A sum of squares for the Ising model in a tilted field on a tree of seven sites

Each site has a spin ½ with Pauli matrices X, Y, Z, and a string is a product of these. Enclose the lowest eigenvalue E₀ of
  (a) H = 2Z₁Z₂ + 2Z₂Z₃ + 2Z₂Z₄ + 2Z₄Z₅ + 2Z₅Z₆ + 2Z₅Z₇ − 5X₁ − 5X₂ − 5X₃ − 5X₄ − 5X₅ − 5X₆ − 5X₇ − Z₁ − Z₂ − Z₃ − Z₄ − Z₅ − Z₆ − Z₇
  (b) H = 4Z₁Z₂ + 4Z₂Z₃ + 4Z₂Z₄ + 4Z₄Z₅ + 4Z₅Z₆ + 4Z₅Z₇ − 5X₁ − 5X₂ − 5X₃ − 5X₄ − 5X₅ − 5X₆ − 5X₇ − Z₁ − Z₂ − Z₃ − Z₄ − Z₅ − Z₆ − Z₇

Bounds are rounded outwards (lower ones down, upper ones up). Unless stated otherwise, percentages come from the rounded numbers as printed.

(a) Giving each term its own lowest eigenvalue, E₀ ≥ −54. The aim is to write the energy as a constant plus squares A†A, whose means cannot be negative. H is unchanged by the site permutations (1 6 3 7)(2 5) and (1 3). Average the ground state over the group that these generate, and write ≃ between operators that then have equal means. Then H ≃ 8Z₁Z₂ + 4Z₂Z₄ − 20X₁ − 10X₂ − 5X₄ − 4Z₁ − 2Z₂ − Z₄. In A†A, two strings with real coefficients leave a cross term only if they commute, and a relative factor i reverses that. Take
  A₁ = 5 + 2Z₄Z₅ − 5X₄ − Z₄
    A₁² = 55 + 20Z₄Z₅ − 50X₄ − 10Z₄ − 4Z₅ ≃ 55 + 20Z₂Z₄ − 50X₄ − 10Z₄ − 4Z₂
  A₂ = 4 + Z₄Z₅ − 4X₅ + iZ₅Y₆
    A₂†A₂ = 34 + 8Z₄Z₅ − 32X₅ − 8Y₅Y₆ ≃ 34 + 8Z₂Z₄ − 32X₂ − 8Y₁Y₂
  A₃ = 10 + 4Z₅Z₇ − 10X₇ − 2Z₇ − iY₅Z₇
    A₃†A₃ = 221 + 80Z₅Z₇ − 200X₇ − 40Z₇ − 16Z₅ − 8X₅ + 20Y₅Y₇ ≃ 221 + 80Z₁Z₂ − 200X₁ − 40Z₁ − 16Z₂ − 8X₂ + 20Y₁Y₂
Let W = 2A₁² + 5A₂†A₂ + 2A₃†A₃, and compare it with the energy term by term:
operator | coefficient in W | in 20H
Z₁Z₂ | 2·80 = 160 | 160
Z₂Z₄ | 2·20 + 5·8 = 80 | 80
X₁ | 2·(−200) = −400 | −400
X₂ | 5·(−32) + 2·(−8) = −176 | −200
X₄ | 2·(−50) = −100 | −100
Z₁ | 2·(−40) = −80 | −80
Z₂ | 2·(−4) + 2·(−16) = −40 | −40
Z₄ | 2·(−10) = −20 | −20
Y₁Y₂ | 5·(−8) + 2·20 = 0 | 0
1 | 2·55 + 5·34 + 2·221 = 722 | 0
So 20H ≃ W − 722 − 24X₂. As ⟨W⟩ ≥ 0 and no string's mean exceeds 1 in size, E₀ ≥ (−722 − 24)/20 = −373/10 = −37.3.

For an upper bound, take these blocks side by side (unnormalized, with Z = 1 on ↑):
  3|↑↑↑⟩ + 3|↑↑↓⟩ + 4|↑↓↑⟩ + 3|↑↓↓⟩ + 3|↓↑↑⟩ + 3|↓↑↓⟩ + 3|↓↓↑⟩ + 2|↓↓↓⟩ on sites 1, 2 and 3, with ⟨X₁⟩ = ⟨X₂⟩ = ⟨X₃⟩ = 36/37, ⟨Z₁⟩ = ⟨Z₃⟩ = 6/37, ⟨Z₂⟩ = −1/37, ⟨Z₁Z₂⟩ = ⟨Z₂Z₃⟩ = −6/37
  4|↑⟩ + 3|↓⟩ on site 4, with ⟨X₄⟩ = 24/25, ⟨Z₄⟩ = 7/25
  3|↑↑↑⟩ + 3|↑↑↓⟩ + 3|↑↓↑⟩ + 3|↑↓↓⟩ + 4|↓↑↑⟩ + 3|↓↑↓⟩ + 3|↓↓↑⟩ + 2|↓↓↓⟩ on sites 5, 6 and 7, with ⟨X₅⟩ = ⟨X₆⟩ = ⟨X₇⟩ = 36/37, ⟨Z₅⟩ = −1/37, ⟨Z₆⟩ = ⟨Z₇⟩ = 6/37, ⟨Z₅Z₆⟩ = ⟨Z₅Z₇⟩ = −6/37
A term's mean is the product of its parts' means in the blocks. This gives ⟨H⟩ = 2·(−6/37) + 2·(−6/37) + 2·(−1/37)·(7/25) + 2·(7/25)·(−1/37) + 2·(−6/37) + 2·(−6/37) − 5·(36/37) − 5·(36/37) − 5·(36/37) − 5·(24/25) − 5·(36/37) − 5·(36/37) − 5·(36/37) − 6/37 + 1/37 − 6/37 − 7/25 + 1/37 − 6/37 − 6/37 ≤ −36.1913.

Hence −37.3 ≤ E₀ ≤ −36.1913, a gap of 3.1% of the trial energy's depth below the spectrum's mean (at 0). Numerically (uncertified) E₀ ≈ −36.6586, so the lower bound has 58% of the slack. Of the unrounded lower bound's slack in the ground state, in shares rounded to add up, the squares in turn hold 33%, 29%, 27%, and the leftover terms 11%.

(b) Term by term, E₀ ≥ −66. Average as before. Then H ≃ 16Z₁Z₂ + 8Z₂Z₄ − 20X₁ − 10X₂ − 5X₄ − 4Z₁ − 2Z₂ − Z₄. Take
  A₁ = 3 + 6Z₄Z₅ − 5iZ₄Y₅ + 4Z₄Z₇
    A₁†A₁ = 86 + 36Z₄Z₅ + 24Z₄Z₇ − 60X₅ + 48Z₅Z₇ ≃ 86 + 36Z₂Z₄ + 24Z₁Z₄ − 60X₂ + 48Z₁Z₂
  A₂ = 6 + 2Z₅Z₇ − 5X₇ − Z₇ − Z₄Z₇
    A₂² = 67 + 24Z₅Z₇ − 60X₇ − 12Z₇ − 12Z₄Z₇ − 4Z₅ − 4Z₄Z₅ + 2Z₄ ≃ 67 + 24Z₁Z₂ − 60X₁ − 12Z₁ − 12Z₁Z₄ − 4Z₂ − 4Z₂Z₄ + 2Z₄
  A₃ = 5 + 2Z₂Z₄ − 3X₄ − Z₄
    A₃² = 39 + 20Z₂Z₄ − 30X₄ − 10Z₄ − 4Z₂
Let W = A₁†A₁ + 2A₂² + A₃²:
operator | in W | in 6H
Z₁Z₂ | 48 + 2·24 = 96 | 96
Z₂Z₄ | 36 + 2·(−4) + 20 = 48 | 48
X₁ | 2·(−60) = −120 | −120
X₂ | −60 | −60
X₄ | −30 | −30
Z₁ | 2·(−12) = −24 | −24
Z₂ | 2·(−4) − 4 = −12 | −12
Z₄ | 2·2 − 10 = −6 | −6
Z₁Z₄ | 24 + 2·(−12) = 0 | 0
1 | 86 + 2·67 + 39 = 259 | 0
So 6H ≃ W − 259. As ⟨W⟩ ≥ 0, E₀ ≥ −259/6 ≥ −43.1667.

For an upper bound, take these blocks side by side:
  |↑↑↑⟩ + |↑↑↓⟩ + 4|↑↓↑⟩ + 2|↑↓↓⟩ + |↓↑↑⟩ + |↓↑↓⟩ + 2|↓↓↑⟩ + |↓↓↓⟩ on sites 1, 2 and 3, with ⟨X₁⟩ = ⟨X₃⟩ = 24/29, ⟨Z₁⟩ = ⟨Z₃⟩ = 15/29, ⟨X₂⟩ = 18/29, ⟨Z₂⟩ = −21/29, ⟨Z₁Z₂⟩ = ⟨Z₂Z₃⟩ = −15/29
  3|↑⟩ + |↓⟩ on site 4, with ⟨X₄⟩ = 3/5, ⟨Z₄⟩ = 4/5
  |↑↑↑⟩ + |↑↑↓⟩ + |↑↓↑⟩ + |↑↓↓⟩ + 4|↓↑↑⟩ + 2|↓↑↓⟩ + 2|↓↓↑⟩ + |↓↓↓⟩ on sites 5, 6 and 7, with ⟨X₅⟩ = 18/29, ⟨Z₅⟩ = −21/29, ⟨X₆⟩ = ⟨X₇⟩ = 24/29, ⟨Z₆⟩ = ⟨Z₇⟩ = 15/29, ⟨Z₅Z₆⟩ = ⟨Z₅Z₇⟩ = −15/29
This gives ⟨H⟩ = 4·(−15/29) + 4·(−15/29) + 4·(−21/29)·(4/5) + 4·(4/5)·(−21/29) + 4·(−15/29) + 4·(−15/29) − 5·(24/29) − 5·(18/29) − 5·(24/29) − 5·(3/5) − 5·(18/29) − 5·(24/29) − 5·(24/29) − 15/29 + 21/29 − 15/29 − 4/5 + 21/29 − 15/29 − 15/29 = −5813/145 ≤ −40.0896.

Hence −43.1667 ≤ E₀ ≤ −40.0896, a gap of 7.7% of the trial energy's depth below the spectrum's mean (at 0). Numerically E₀ ≈ −40.7334, so the lower bound has 79% of the slack. The squares hold 67%, 9%, 24%.